Quantum free energy of scalar vibrations on a two-dimensional net with coordination 2, 3 and 4 at T = 1/2

The infinite net has sites A, B, C and D in each cell (r₁,r₂). The bonds are A–B, A–D, A–D(0,−1), B–C, C–D, C–D(−1,0) and their translates, where a bare letter means cell 0. Each site has one displacement u, with mass 1. Bonds have energy ½κ(u − u′)², with κ = 1 on every bond. With ħ and Boltzmann's constant 1, bound W, the excess of the quantum over the classical free energy per mode.

Bounds are rounded outwards (lower ones down, upper ones up), and the gaps between them come from the printed numbers. The factor by which the site weights grow is rounded up to a multiple of 1/2.

W is the mean of g = T ln(sinh y/y), y = √x, over the eigenvalues x = ω² of D, the matrix of force constants. As a sum of T ln(1 + x/ν²) over Matsubara frequencies ν, g(x) has derivatives of alternating sign. The absolute entries of D map the site weights (2, 1, 2, 3) to (13, 6, 13, 20), at most 7 times as much, so x ≤ 7.

Summing the squares in a row of Dᵏ gives the diagonal of D²ᵏ.
At A and C, D²: 3² + 3×1² = 12; D⁴: 12² + 2×7² + 5² + 2² + 5×1² = 276; D⁶: 55² + 44² + 43² + 24² + 18² + 5×10² + 2×2² + 8×1² = 8226; D⁸: 276² + 269² + 257² + 124² + 121² + 4×76² + 75² + 26² + 24² + 5×14² + 3×12² + 2×3² + 4×2² + 10×1² = 276040.
At B, D²: 2² + 2×1² = 6; D⁴: 6² + 2×5² + 2² + 2×1² = 92; D⁶: 2×24² + 22² + 18² + 2×9² + 2×2² + 6×1² = 2136; D⁸: 124² + 2×121² + 92² + 2×63² + 2×24² + 6×12² + 7×2² + 6×1² = 63110.
At D, D²: 4² + 4×1² = 20; D⁴: 20² + 4×7² + 2² + 6×1² = 606; D⁶: 108² + 2×44² + 2×43² + 18² + 4×11² + 2×9² + 2×2² + 10×1² = 20222; D⁸: 606² + 2×269² + 2×257² + 124² + 4×91² + 2×63² + 2×26² + 10×14² + 2×3² + 5×2² + 8×1² = 703852.

For k = 0, 1, …, the moments mₖ = ⟨xᵏ⟩ begin 1, 3, 25/2, 60, 625/2, 1713, 19405/2, 56150. The means of (7 − x)xᵏ begin 4, 17/2, 55/2, 215/2, 949/2, 4577/2.

A Gauss, Radau or Lobatto rule replaces the spectrum by a few weighted nodes with the same moments up to order K, fixing none, one or both ends of x's range as nodes. The others are the roots of a polynomial that is orthogonal under the weight which vanishes at those ends. The rule integrates a Hermite interpolant of g, whose remainder has one sign, so rules with a node at 0 give lower bounds and the others upper bounds.
K = 1: Lobatto gives (4/7) g(0) + (3/7) g(7), so W ≥ 0.208.
   Gauss gives g(3), so W ≤ 0.229.
K = 2: Radau gives (7/25) g(0) + (18/25) g(25/6), so W ≥ 0.2223.
   Radau gives (32/39) g(17/8) + (7/39) g(7) ≈ 0.1362 + 0.0875, so W ≤ 0.2237.
K = 3: Lobatto gives (151/770) g(0) + 0.697869 g(55/17) + (95/896) g(7) ≈ 0 + 0.17122 + 0.05167, so W ≥ 0.22289.
   Gauss, from the roots of 14x² − 90x + 95, gives 0.5569 g((45 − √695)/14) + 0.4431 g((45 + √695)/14) ≈ 0.05925 + 0.16378, so W ≤ 0.22303.
K = 4: Radau, from the roots of 19x² − 150x + 245, gives (13/98) g(0) + 0.562925 g((75 − √970)/19) + 0.3044221 g((75 + √970)/19) ≈ 0 + 0.1009889 + 0.1219777, so W ≥ 0.222966.
   Radau, from the roots of 151x² − 785x + 630, gives 0.431093 g(0.991740) + 0.5047790 g(4.206936) + (325/5068) g(7) ≈ 0.034519 + 0.157211 + 0.031250, so W ≤ 0.222980.

Gaps are relative to the last row's midpoint, W ≈ 0.223.
K | W ≥ | W ≤ | gap/W
5 | 0.2229712 | 0.2229727 | 0.00067%
6 | 0.22297224 | 0.22297238 | 6.3×10⁻⁵%
These rules and 20 exact moments took 0.05 s. The Wigner–Kirkwood series begins 1/4 − 5/144 + 2/189 − 25/6048 ≈ 0.2217. Over a range of T, K = 6 gives:
T | W ≥ | W ≤
2 | 0.061967 | 0.061968
1 | 0.120961 | 0.120962
1/2 | 0.222972 | 0.222973
1/4 | 0.362399 | 0.362434
1/8 | 0.50189 | 0.50267

Doubling the mass of every D changes the moments to 1, 5/2, 17/2, 65/2, 132, …, and K = 6 then gives 0.18914540 ≤ W′ ≤ 0.18914545. The reduced isotopic partition-function ratio r per D has ln r = 4(W − W′)/T, so 0.2706143 ≤ ln r ≤ 0.2706159, where Bigeleisen and Mayer's first-order formula gives 0.333.